Quantum bond vibrations in an acyclic C₁₃H₁₅⁺ skeleton

In a Su–Schrieffer–Heeger model without Coulomb terms, 12 π electrons in all, each of spin ½, move on 13 carbon atoms, bonded along 1–2–3–4–5–6–7–8–9–10, 3–13, 7–12, 8–11. The one-electron matrix h has −t on each of the 12 bonds, and each t is the coordinate of its own untruncated oscillator, with the potential (t − 1)²/κ and the quantum ω. In units of an unstrained bond's hopping, κ = 0.6 and ω = 0.1. Enclose the ground energy E, counted from the free oscillators' zero-point energy.

Bounds are rounded outwards (lower ones down, upper ones up), and both terms of a bond's energy are rounded so as to lower it. The tables' gaps come from the printed numbers.

At t = 1, det(x + h) = x(x − 1)(x + 1)(x² − 2)(x⁴ − 4x² + 1)(x⁴ − 5x² + 2). The occupied Hückel levels are −2.136, −1.932, −1.414, −1.000, −0.662, −0.518, which before rounding give −15.323. A Lewis structure that doubles 1–2, 3–13, 5–6, 7–12, 8–11, 9–10, at t = 1.6, gives E ≤ −6·2.6 = −15.6.

At any geometry the electrons' energy is at least −tr|X| − μ, with X = h − μ, and tr|X| ≤ tr(A + XA⁻¹X)/2 for every matrix A > 0. That is quadratic in the t's, so H lies above a set of softened harmonic oscillators. For μ = 0 and a diagonal A, each atom adds −A/2. A bond gains −ct², with c the mean of 1/A on its two atoms, and its ground energy is −c/(1 − κc) + (ω/2)(√(1 − κc) − 1).
A = 2, as in McClelland's bound, gives E ≥ −13·1 − 12(0.7143 + 0.0082) = −21.67. Better, take A = 1.5 on the five atoms with one bond, 2 on the five atoms with two bonds and 2.4 on the three atoms with three bonds:
two bonds of type 1–2: c = 7/12, 1 − κc = 13/20, energy −0.8975 − 0.0097
three bonds of type 1–3: c = 13/24, 1 − κc = 27/40, energy −0.8025 − 0.009
two bonds of type 2–2: c = 1/2, 1 − κc = 7/10, energy −0.7143 − 0.0082
four bonds of type 2–3: c = 11/24, 1 − κc = 29/40, energy −0.6322 − 0.0075
one bond of type 3–3: c = 5/12, 1 − κc = 3/4, energy −0.5556 − 0.0067
So E ≥ −(5·1.5 + 5·2 + 3·2.4)/2 − 2·0.9072 − 3·0.8115 − 2·0.7225 − 4·0.6397 − 1·0.5623 = −21.165.

From above, relaxing the bonds to t = 1 + κp, with p the bond order, moves the levels to −2.85, −2.60, −2.01, −1.51, −1.09, −0.88, at an elastic cost of 3.295. From the unrounded levels, that determinant gives E ≤ −18.569, and mixing in states with one phonon and one electron–hole pair gives E ≤ −18.602 (30 ms). The unrounded levels' HOMO–LUMO gap goes from 0.518 to 0.883. The tables give upper minus lower bound relative to the upper bound's gain over Hückel, here 3.279. The choice A = |X|, with μ at the Fermi level, makes the inequality exact at one geometry. At the relaxed one its diagonal is 1.47, 1.87, 2.19, 1.67, 1.87, 1.67, 2.17, 2.14, 1.88, 1.46, 1.35, 1.28, 1.27. The first two rows are worked above, and each later bound is a separate certificate with a full matrix A.
A | E ≥ | gap
a number | −21.67 | 94%
by number of bonds | −21.165 | 78%
|X| with every t ≈ 1.38 | −19.348 | 23%
|X| at the relaxed geometry | −18.746 | 4.4%
optimized (20 ms) | −18.741 | 4.2%

At the relaxed geometry the comparison potential touches the true one and is convex, so for classical nuclei that geometry is the global minimum (to 10⁻⁶ in energy). The optimized A leaves frequencies of 0.55, 0.58, 0.61, 0.64, 0.71, 0.71, 0.76, 0.78, 0.81, 0.83, 0.85, 0.86 times ω. Against the determinant it loses 0.172, 2.4% of that in the potential's minimum and 97.6% in zero-point energy, while the phonon admixture gains 0.033. Uncertified:
bonds | Hückel p | relaxed t | mean t in the lower bound
1–2, 9–10 | 0.91 | 1.56 | 1.56
2–3 | 0.40 | 1.20 | 1.20
3–4 | 0.50 | 1.28 | 1.28
3–13, 7–12 | 0.75 | 1.48 | 1.47
4–5, 5–6 | 0.66 | 1.40 | 1.40
6–7 | 0.51 | 1.29 | 1.29
7–8 | 0.37 | 1.19 | 1.19
8–9 | 0.41 | 1.21 | 1.21
8–11 | 0.83 | 1.53 | 1.52

one change | range of relaxed t | E ≥, relaxed A | E ≥, optimized A | E ≤ | gap
ω = 0.03 | as above | −18.623 | −18.622 | −18.579 | 1.3%
ω = 0.3 | as above | −19.096 | −19.060 | −18.657 | 12%
ω = 0.5 | as above | −19.446 | −19.361 | −18.704 | 19%
ω = 1 | as above | −20.323 | −20.057 | −18.797 | 36%
κ = 0.1 | 1.04 to 1.09 | −15.893 | −15.892 | −15.864 | 5.2%
κ = 0.2 | 1.07 to 1.18 | −16.462 | −16.461 | −16.407 | 5.0%
κ = 0.3 | 1.10 to 1.28 | −17.032 | −17.030 | −16.952 | 4.8%
κ = 1.2 | 1.33 to 2.15 | unstable | −22.194 | −21.951 | 3.7%
κ = 1.5 | 1.38 to 2.45 | unstable | −23.945 | −23.647 | 3.6%